Bounds from closed walks for the Hubbard model on a chain with 8-rings and five sites per cell at n = 1

Spin-½ electrons move on an infinite one-dimensional lattice with sites A, B, C, D and E in each cell. Each cell's bonds, with the far end's cell offset in brackets, are of four types:
  α: A–E, B–D
  β: B–C, C–E
  γ: A–D(1)
  δ: B–E(1)
Coordination numbers are 2 for A, C and D, and 3 for B and E.

  H = −Σ_bonds t T_ij + Σ_sites U d_i,

with T_ij = Σ_σ (c†_iσ c_jσ + h.c.), n_i = n_i↑ + n_i↓ and d_i = n_i↑ n_i↓. Here t = 1 and U = 16. There is n = 1 electron per site, and e is the ground-state energy per site. What do closed walks prove about e and ⟨d⟩?

Bounds are rounded outwards (lower ones down, upper ones up). Gaps come from the printed bounds, as does the percentage after “at least”, which is rounded down.

The Langer–Mattis bound. The lattice is bipartite, so averaging over particle–hole conjugation makes every ⟨n_iσ⟩ = ½. Then b_iσ = (2n_i,−σ − 1)c_iσ has {b, b†} = 1 and ⟨{c, b†}⟩ = 0, so c and b obey Pauli's principle as two orbitals would. Since d = (c†b + b†c)/4 + n_σ/2, H is quadratic in them apart from U/4 per site, and a level ε of the hopping matrix gives the block [[ε, 2], [2, 0]] for each spin. Filling the negative levels gives
  e ≥ 4 − avg √(ε² + 16),
where avg is the mean over that matrix's spectrum. The Fermi sea in a staggered magnetic field ±Δ has ⟨d_i⟩ = ¼ − m_i², m_i being its staggered shift of ⟨n_i↑⟩. With |U|m² ≥ 2Δm − Δ²/|U|,
  e ≤ 4 + Δ²/16 − avg √(ε² + Δ²).

At wave number k the levels solve ε⁵ − 6ε³ + (2 cos k)ε² + (6 − 2 cos 2k)ε = 0. Let w count the walks of j steps to each site. Then Σw², averaged over the start, is M_2j = avg ε^2j.
  From A (and likewise D), by j:
    1: 1 on E, D(1). Σw² = 2.
    2: 2 on A; 1 on B(−1), C, B(1). Σw² = 7.
    3: 4 on E; 3 on D(1); 1 on C(−1), D(−1), B, C(1), E(2). Σw² = 30.
    4: 7 on A; 6 on B(−1); 5 on C, B(1); 2 on E(1); 1 on A(−2), E(−1), D, A(2), C(2). Σw² = 144.
    5: 18 on E; 12 on D(1); 8 on B; 7 on C(−1), D(−1), C(1), E(2); 2 on A(−1), A(1); 1 on B(−2), E(−2), B(2), D(3). Σw² = 740.
    6: 32 on B(−1); 30 on A; 26 on C, B(1); 17 on E(1); 10 on E(−1), D; 8 on A(−2), A(2), C(2); 3 on D(2); 2 on C(−2); 1 on B(−3), D(−2), B(3), E(3). Σw² = 3974.
  From B (and likewise E), by j:
    1: 1 on C, D, E(1). Σw² = 3.
    2: 3 on B; 1 on A(−1), E, A(1), C(1). Σw² = 13.
    3: 5 on E(1); 4 on C, D; 1 on B(−1), E(−1), A, B(1), D(2). Σw² = 62.
    4: 13 on B; 6 on E, A(1), C(1); 5 on A(−1); 2 on C(−1), D(1); 1 on B(−2), D(−1), B(2), E(2). Σw² = 314.
    5: 25 on E(1); 19 on C; 18 on D; 9 on B(−1), B(1); 8 on E(−1), A; 7 on D(2); 2 on C(2); 1 on A(−2), C(−2), D(−2), A(2), E(3). Σw² = 1658.
    6: 62 on B; 36 on E; 34 on C(1); 32 on A(1); 26 on A(−1); 17 on C(−1), D(1); 12 on E(2); 10 on B(−2), D(−1), B(2); 2 on E(−2); 1 on A(−3), A(3), C(3), D(3). Σw² = 9026.
  From C, by j:
    1: 1 on B, E. Σw² = 2.
    2: 2 on C; 1 on B(−1), A, D, E(1). Σw² = 8.
    3: 4 on B, E; 1 on A(−1), C(−1), D(−1), A(1), C(1), D(1). Σw² = 38.
    4: 8 on C; 6 on B(−1), E(1); 5 on A, D; 2 on E(−1), B(1); 1 on A(−2), D(2). Σw² = 196.
    5: 19 on B, E; 8 on C(−1), C(1); 7 on A(−1), D(−1), A(1), D(1); 2 on B(−2), E(2); 1 on E(−2), B(2). Σw² = 1056.
    6: 38 on C; 34 on B(−1), E(1); 26 on A, D; 17 on E(−1), B(1); 8 on A(−2), D(2); 3 on C(−2), C(2); 2 on D(−2), A(2); 1 on B(−3), E(3). Σw² = 5842.
So M_2 = (2 × 2 + 2 × 3 + 2)/5 = 2.4, M_4 = (2 × 7 + 2 × 13 + 8)/5 = 9.6, M_6 = (2 × 30 + 2 × 62 + 38)/5 = 44.4, M_8 = (2 × 144 + 2 × 314 + 196)/5 = 222.4, M_10 = 1170.4 and M_12 = 6368.4.

In x = ε², the square root has negative even derivatives and positive odd ones. So Gauss's quadrature overestimates its mean, and Radau's, with an extra node at x = 0, underestimates it.
  One Gauss node, at M_2: e ≥ 4 − √(2.4 + 16) ≥ −0.2896.
  One Radau node, at M_4/M_2 = 4 with weight M_2²/M_4 = 0.6, and Δ = 7.9: 4 + 3.900625 − (0.4) × 7.9 − (0.6)√(4 + 62.41) gives e ≤ −0.1489.
More nodes are zeros of the orthogonal polynomials P_(j+1) = εP_j − a_j P_(j−1), with a_j = 2.4, 1.6, 1.5625, 457/240, 8696/6855, ≈2.1222. Numbers marked ≈ are rounded from exact fractions, which the later steps use. Each sum is of weight × square root, and its bound is certified from unrounded values.
  Gauss, to M_6: 16x² − 89x + 60 = 0 at 0.78492 and 4.77758; 0.59549 × 4.09694 + 0.40451 × 4.55824 ≈ 4.28354, so e ≥ −0.2836.
  Radau, to M_8, Δ = 7.9: 30x² − 224x + 341 = 0 at 2.12986 and 5.33680; 0.26803 × 7.90000 + 0.46972 × 8.03367 + 0.26225 × 8.23084 ≈ 8.04955, so e ≤ −0.1489.
  Gauss, to M_10: 1371x³ − 11976x² + 25258x − 6522 = 0 at 0.29921, 2.84226 and 5.59376; 0.39010 × 4.03723 + 0.41008 × 4.34077 + 0.19982 × 4.64691 ≈ 4.28353, so e ≥ −0.2836.
  Radau, to M_12, Δ = 7.9: 3261x³ − 35406x² + 111750x − 94175 = 0 at 1.34462, 3.68600 and 5.82678; 0.22388 × 7.90000 + 0.32764 × 7.98465 + 0.30537 × 8.12994 + 0.14311 × 8.26056 ≈ 8.04955, so e ≤ −0.1489.
Walks of 16, 24 or 32 steps give −0.2836 ≤ e ≤ −0.1489, in <0.1 s. By Radau's rule the lower formula is at most −0.2835.

Anderson's bound instead spreads one cell of H − μN over equivalent terms of an operator h on the sites A0 B1 C1 D1 E1 E2, numbered from 1, and takes its lowest level over all particle numbers. Sites are named by position, so B1 is site B of cell 1. The best weights, at μ = 8, round to
  h = −2 T_24 − 1.55 T_23 − 0.45 T_35 − T_14 − T_26 + 0.26 d_1 + 31.74 d_4 + 31.52 d_2 − 0.09 d_5 + 0.57 d_6 + 16 d_3 − 0.13 n_1 − 15.87 n_4 − 15.76 n_2 + 0.05 n_5 − 0.29 n_6 − 8 n_3.
With 0, 1, 2, … electrons the lowest levels are about 0.00, −17.99, −32.57, −40.46, −40.80, −41.048, −41.046, −41.038, −40.79, −40.46, −32.57, −17.99, 0.00. The proved minimum gives e ≥ [−41.0480 + 8 × 5]/5 = −0.2096. A separate certificate, not shown, has less rounded coefficients, and its own minimum over all particle numbers gives −0.2091.
Below, U varies, and the best bounds' gap is relative to |upper bound|.
U | Langer–Mattis | cluster | upper bound | gap
4 | −0.7607 | −0.7539 | −0.5452 | 38%
8 | −0.5005 | −0.4192 | −0.2926 | 43%
16 | −0.2836 | −0.2091 | −0.1489 | 40%
32 | −0.1478 | −0.1040 | −0.0748 | 39%
64 | −0.0748 | −0.0519 | −0.0374 | 39%
The cluster is better in every row. At large U the two formulas tend to −4.8/|U| and −2.4/|U|.

At U = 16, a matrix-product state of bond dimension 100 improves the upper bound to −0.1920, so at least 31% of the gap between the two 32-step bounds lies on the upper side. Thus −0.2091 ≤ e ≤ −0.1920. The lower bound comes from the separate certificate for the cluster. Since e is concave in U with slope ⟨d⟩, the chord to U = 32 gives ⟨d⟩ ≥ (−0.1040 + 0.1920)/16 ≥ 0.005, and that to U = 8 gives ⟨d⟩ ≤ (−0.1920 + 0.4192)/8 ≤ 0.029. Uncertified, the lower formula's slope is 0.016, and the best trial state has 0.012.